Cutting an acyclic C₁₃H₁₅ anion into fragments: lower bounds in the Hubbard model

The neutral parent is C₁₃H₁₅, with the SMILES [CH2]C(C=C(C=C)C=C)=C(C=C)C=C. Its 13 carbons, numbered in that order, have one π orbital each, and the 12 bonds are 1–2–3–4–5–6, 7–8, 9–10–11, 12–13, 2–9, 4–7 and 9–12. The Hamiltonian is H = −t Σ hᵢⱼ + U Σ nᵢ↑nᵢ↓, where hᵢⱼ = Σσ (c†ᵢσ cⱼσ + h.c.) hops along a bond. Here t = 1 and U = 3, so energies are in units of t.

We bound E₀, the lowest energy of this finite lattice model with 14 π electrons, using interacting pieces of at most six atoms.

Bounds are rounded outwards (lower ones down, upper ones up). Gaps and percentages come from the printed numbers.

From above, the best determinant found, with Sᶻ = 1, gives −4.818 and a matrix-product state of bond dimension 200 gives E₀ ≤ −6.326, with a hopping energy of −13.3. For a lower bound, put xᵢ = nᵢ − 1 and qᵢ = xᵢ²/2. Since Σxᵢ = 1, the on-site terms equal 3Σqᵢ + 1.5, and any multiple μ(Σxᵢ − 1) can be subtracted. If H is cut into pieces, E₀ is at least the sum of their lowest eigenvalues, each taken over all electron numbers N and spins S (Anderson's bound).

Start with the bonds. Each term is shared equally among those of the 12 pieces that contain it. Here μ = 1.8, which leaves a constant of 3.3. Like pieces share a row.

piece | how many | N, S | energy ≥
−h₁₂ + 3q₁ + q₂ − 1.8x₁ − 0.6x₂ | 1 | 2, 0 | −1.363
−h₂₃ + q₂ + 1.5q₃ − 0.6x₂ − 0.9x₃ | 6 | 2, 0 | −1.482
−h₂₉ + q₂ + q₉ − 0.6(x₂ + x₉) | 1 | 2, 0 | −1.562
−h₅₆ + 1.5q₅ + 3q₆ − 0.9x₅ − 1.8x₆ | 4 | 2, 0 | −1.232

So E₀ ≥ 3.3 − 1.363 − 6×1.482 − 1.562 − 4×1.232 = −13.445. The pieces' ground states disagree: ⟨q₅⟩ is 0.144 in {5, 6} but 0.179 in {4, 5} (the symmetry-averaged trial state has 0.130). Moving a little of a term to the piece where it contributes the higher energy raises the sum.

The next table tunes the shares, then adds a free-electron piece that spans the whole graph (its minimum is −Σ|one-electron levels|), and then lets overlapping pieces trade terms Sᵢ·Sⱼ, xᵢxⱼ and longer hops that cancel in the sum. Each entry has its own tuned μ. A piece that lies inside a larger one is dropped.

pieces | how many | atoms in each | equal | tuned | free piece | trades | gap/hopping energy | seconds
bonds | 12 | 2 | −13.440 | −13.316 | −9.510 | −9.510 | 24% | 0.5
stars (an atom and its neighbours) | 8 | 3–4 | −8.023 | −7.310 | −7.310 | −7.268 | 7.1% | 0.9
connected triples | 14 | 3 | −9.288 | −8.221 | −7.863 | −7.791 | 11% | 1.1
connected sets of four | 19 | 4 | −9.229 | −7.260 | −7.260 | −7.055 | 5.5% | 3.8
bonds with all their neighbours | 7 | 5–6 | −8.368 | −6.958 | −6.958 | −6.751 | 3.2% | 6.6

For the bonds with all their neighbours, the three steps remove 69%, 0% and 10% of the equal shares' gap.

Here is a whole certificate on the bonds with all their neighbours, with the shares from the column “tuned” rounded. Here μ = 0.75, which leaves a constant of 2.25. Two pieces are left with no terms. Copies are images under the symmetries of H. A piece's slack is its mean in the symmetry-averaged trial state less its bound.

piece | copies | N, S | energy ≥ | slack
−(h₁₂ + h₂₃) − 0.7h₂₉ − 0.3h₃₄ + 3q₁ + 2.8q₂ + 2q₃ + 0.2q₄ + 0.4q₉ − 0.75(x₁ + x₂) − 0.45x₃ − 0.15(x₄ + x₉) | 1 | 6, 0 | −2.237 | 0.218
−0.15h₂₉ − 0.8h₉,₁₀ − 0.2h₉,₁₂ − h₁₀,₁₁ + 0.1q₂ + 1.3q₉ + 2.8q₁₀ + 3q₁₁ + 0.2q₁₂ − 0.3x₉ − 0.7x₁₀ − 0.75x₁₁ − 0.05x₁₂ | 2 | 5, 1/2 | −1.675 | 0.114
−0.35h₃₄ − 0.8h₄₅ − 0.2h₄₇ − h₅₆ + 0.5q₃ + 1.4q₄ + 2.8q₅ + 3q₆ + 0.2q₇ − 0.15x₃ − 0.3x₄ − 0.7x₅ − 0.75x₆ − 0.05x₇ | 2 | 6, 0 | −1.833 | 0.116

So E₀ ≥ 2.25 − 2.237 − 2×1.675 − 2×1.833 = −7.003. The slacks of all copies add up to 0.678, which is this certificate's gap up to rounding, and 34% of that lies in the piece on {3, 4, 5, 6, 7} and its image. The best entry in the table of all the cuts gives −6.751 ≤ E₀ ≤ −6.326.